Two bosons in a harmonic trap with a barrier, in one dimension

Two bosons (ħ = m = 1) move in the continuum on the whole line, in the potential v(x) = 0.125x² + 5 exp(−(x − 0.5)²). They have the softened dipolar repulsion w(r) = 2/(r² + 0.5625)^(3/2). E is the lowest level, and E′ the second level.

Bounds, including those on orbital energies and Onsager's cost, are rounded outwards (lower ones down, upper ones up). Gaps come from the printed numbers.

Cutting the line at ±8 with Neumann conditions can only lower E, and v ≥ 8.000 outside. With one or two particles out there, their repulsion dropped and the rest bounded as below, the energy is at least 0.948 + 8.000 = 8.948 or 2 × 8.000 = 16.000. So a lower bound for |x| < 8 holds on the whole line, up to 8.948.

Inside the cuts, orbitals 1 to 3 have energies of at least 0.948, 1.516, 1.946. Dropping w gives E ≥ 2 × 0.948 = 1.896.

Onsager: w is positive definite, so the two particles with countercharges 0.5 and 0.2 at −1.75 and 2.75 have energy ≥ 0, self-terms included. In place of their repulsion, v gains 0.5w(|x + 1.75|) + 0.2w(|x − 2.75|), at a cost of ½(2 + 0.5² + 0.2²)w(0) + 0.1w(4.5) ≤ 5.431. The new levels inside the cuts give E ≥ 2 × 2.011 − 5.431 = −1.409, worse than dropping w.

A preliminary trial state gives E ≤ 2.5. Bazley's inequality w ≥ P[P(w + c)⁻¹P]⁻¹P − c holds for any projection P and shift c > 0. If P keeps the orbital products with energy under the cutoff 2.5 + c, all others stay at or above 2.5, and a finite matrix gives the bound. For the orbitals (1,1) alone, ⟨w⟩ ≈ 2.261 would become 1/0.6652 − 0.3 ≈ 1.203 at c = 0.3. The cutoff 2.8 keeps (1,1) and (1,2), where 1/(w + 0.3) ≈ [[0.665, −0.011], [−0.011, 3.070]]. From unrounded entries and orbital energies, H becomes [[3.101, 0.005], [0.005, 2.491]], which gives 2.490. The final trial state's main configurations in the first eight orbitals have these uncertified weights.
orbitals | energy | in that matrix's lowest state | in the final trial state
(1,2) | 0.948 + 1.516 = 2.464 | 0.9999 | 0.9996
all others | – | 0.0001 | 0.0004

Rayleigh–Ritz with walls at ±8 gives upper bounds, and gaps are relative to w's effect, 0.596.
c | cutoff | Neumann states | lower | upper | gap | time
0.3 | 2.8 | 2 | 2.4907 | 2.4923 | 0.27% | 30 ms
1 | 3.5 | 5 | 2.49157 | 2.49199 | 0.070% | 30 ms
3 | 5.5 | 17 | 2.491730 | 2.491781 | 0.0086% | 30 ms
5 | 7.5 | 42 | 2.4917390 | 2.4917455 | 0.0011% | 40 ms
At the fixed cutoff 5.5, c = 0.15 gives 2.491396, c = 1.5 gives 2.491694, c = 3 gives 2.491730 and c = 3.3 gives only the omitted states' 5.5 − 3.3 = 2.2. Altogether 2.4917390 ≤ E ≤ 2.4917455.

The same method encloses the other states.
state | bound without w (inside the cuts) | main orbitals and weight | lower | upper | minus E
second level | 2.464 | (1,1), 59% | 3.2666464 | 3.2666501 | [0.7749009, 0.7749111]
third level | 2.894 | (2,3), over 99% | 3.487112 | 3.487124 | [0.9953665, 0.9953850]

Other repulsions give:
w | E | E′ − E
0.2/(r² + 0.5625)^(3/2) | [2.11506, 2.11508] | [0.35263, 0.35266]
0.5/(r² + 0.5625)^(3/2) | [2.40726, 2.40728] | [0.06461, 0.06464]
1/(r² + 0.5625)^(3/2) | [2.47843, 2.47844] | [0.31831, 0.31834]
3/(r² + 0.5625)^(3/2) | [2.50485, 2.50486] | [0.99328, 0.99331]